Ground-state bootstrap of a Kerr oscillator with one-photon driving

A bosonic mode a has, with no cut-off on the number of quanta,
  H = 0.25a†³a³ + 0.5a†²a² + 3(a† + a).
Bound its lowest eigenvalue E₀ on both sides.

Bounds, including derived ones, are rounded outwards (lower ones down, upper ones up). Widths come from the printed numbers.

Means are taken in a ground state, averaged over complex conjugation, so they are real. The equation of motion is
  [a, H] = 0.75a†²a³ + a†a² + 3
For y(m, n) = ⟨a†ᵐaⁿ⟩, stationarity is the recursion
  0.75(m − n) y(m + 2, n + 2) + 0.25(m − n)(3m + 3n + 1) y(m + 1, n + 1) + 0.25(m − n)(m² + mn + n² − m − n) y(m, n) − 3n y(m, n − 1) + 3m y(m − 1, n) = 0
Some of its first cases, as ⟨[O, H]⟩ = 0, are
  O = a: 0.75⟨a†²a³⟩ + ⟨a†a²⟩ + 3 = 0
  O = a²: 1.5⟨a†²a⁴⟩ + 3.5⟨a†a³⟩ + ⟨a²⟩ + 6⟨a⟩ = 0
  O = a†a²: 0.75⟨a†³a⁴⟩ + 2.5⟨a†²a³⟩ + ⟨a†a²⟩ − 3⟨a²⟩ + 6⟨a†a⟩ = 0
  O = a³: 2.25⟨a†²a⁵⟩ + 7.5⟨a†a⁴⟩ + 4.5⟨a³⟩ + 9⟨a²⟩ = 0
No operator lowers the ground energy, so ⟨O†[H, O]⟩ ≥ 0:
  O = a: −0.75⟨a†³a³⟩ − ⟨a†²a²⟩ − 3⟨a⟩ ≥ 0
  O = a†: 0.75⟨a†³a³⟩ + 3.25⟨a†²a²⟩ + 2⟨a†a⟩ + 3⟨a⟩ ≥ 0
  O = a†a: −3⟨a⟩ ≥ 0
  O = a²: −1.5⟨a†⁴a⁴⟩ − 3.5⟨a†³a³⟩ − ⟨a†²a²⟩ − 6⟨a†a²⟩ ≥ 0
  O = a†²: 1.5⟨a†⁴a⁴⟩ + 15.5⟨a†³a³⟩ + 40⟨a†²a²⟩ + 6⟨a†a²⟩ + 25⟨a†a⟩ + 12⟨a⟩ + 2 ≥ 0

For a short certificate, H equals −6.21 + v†Gv, where the positive pivots of G's Gaussian elimination show that it is a sum of squares:
  v = (a†a², a†a, a, 1), G = [0.25, 0, 0.045, 0.5; 0, 0.16, −0.5, −0.9; 0.045, −0.5, 1.64, 3; 0.5, −0.9, 3, 6.21], pivots ≈ 0.25, 0.16, 0.069, 0.011
So E₀ ≥ −6.21.

By themselves, squares O†O with O above degree 3 add nothing, since their leading terms can't cancel. They count in the rows that impose both ⟨O†O⟩ ≥ 0 and ⟨O†[H, O]⟩ ≥ 0. The table has the least and greatest ⟨H⟩ that the constraints allow, for all O up to a degree, from exactly checked semidefinite duals. The width between them is relative to 0.651, the best upper bound's gain over the best coherent state, whose energy is about −5.447.

constraints | free moments | lower | upper | width | seconds
squares only | 15 | −6.0977898 | none | — | 0.02
both, degree 3 | 17 | −6.0977896 | −6.0966 | 0.0018 | 0.06
both, degree 4 | 22 | −6.097786365 | −6.097786363 | 3.1×10⁻⁹ | 0.1

A trial state with 70 oscillator states gives E₀ ≤ −6.097786363.

With ⟨H⟩ at most the trial state's energy, the constraints bound other means, beside uncertified values.

mean of | certified at degree 4 | an optimum with squares only
a†a | [1.69196, 1.69197] | 1.69
a†²a² | [1.98772, 1.98773] | 1.99
a† + a | [−2.48582, −2.48581] | −2.49
a†² + a² | [2.37460, 2.37461] | 2.37

The best coherent state, rounded to a = −1.1, gives E₀ ≤ −5.425. On the Fock states |0⟩, |1⟩, |2⟩, |3⟩, |4⟩,
  H = [0, 3, 0, 0, 0; 3, 0, 3√2, 0, 0; 0, 3√2, 1, 3√3, 0; 0, 0, 3√3, 4.5, 6; 0, 0, 0, 6, 12],
and the vector (0.46, −0.92, 1, −0.61, 0.2) gives E₀ ≤ −6.070. The ratio ⟨a†²a²⟩/⟨a†a⟩² is in [0.6943, 0.6944], so the number distribution is narrower than Poisson's. The variance of a + a† is in [0.5792, 0.5793], below the vacuum's 1.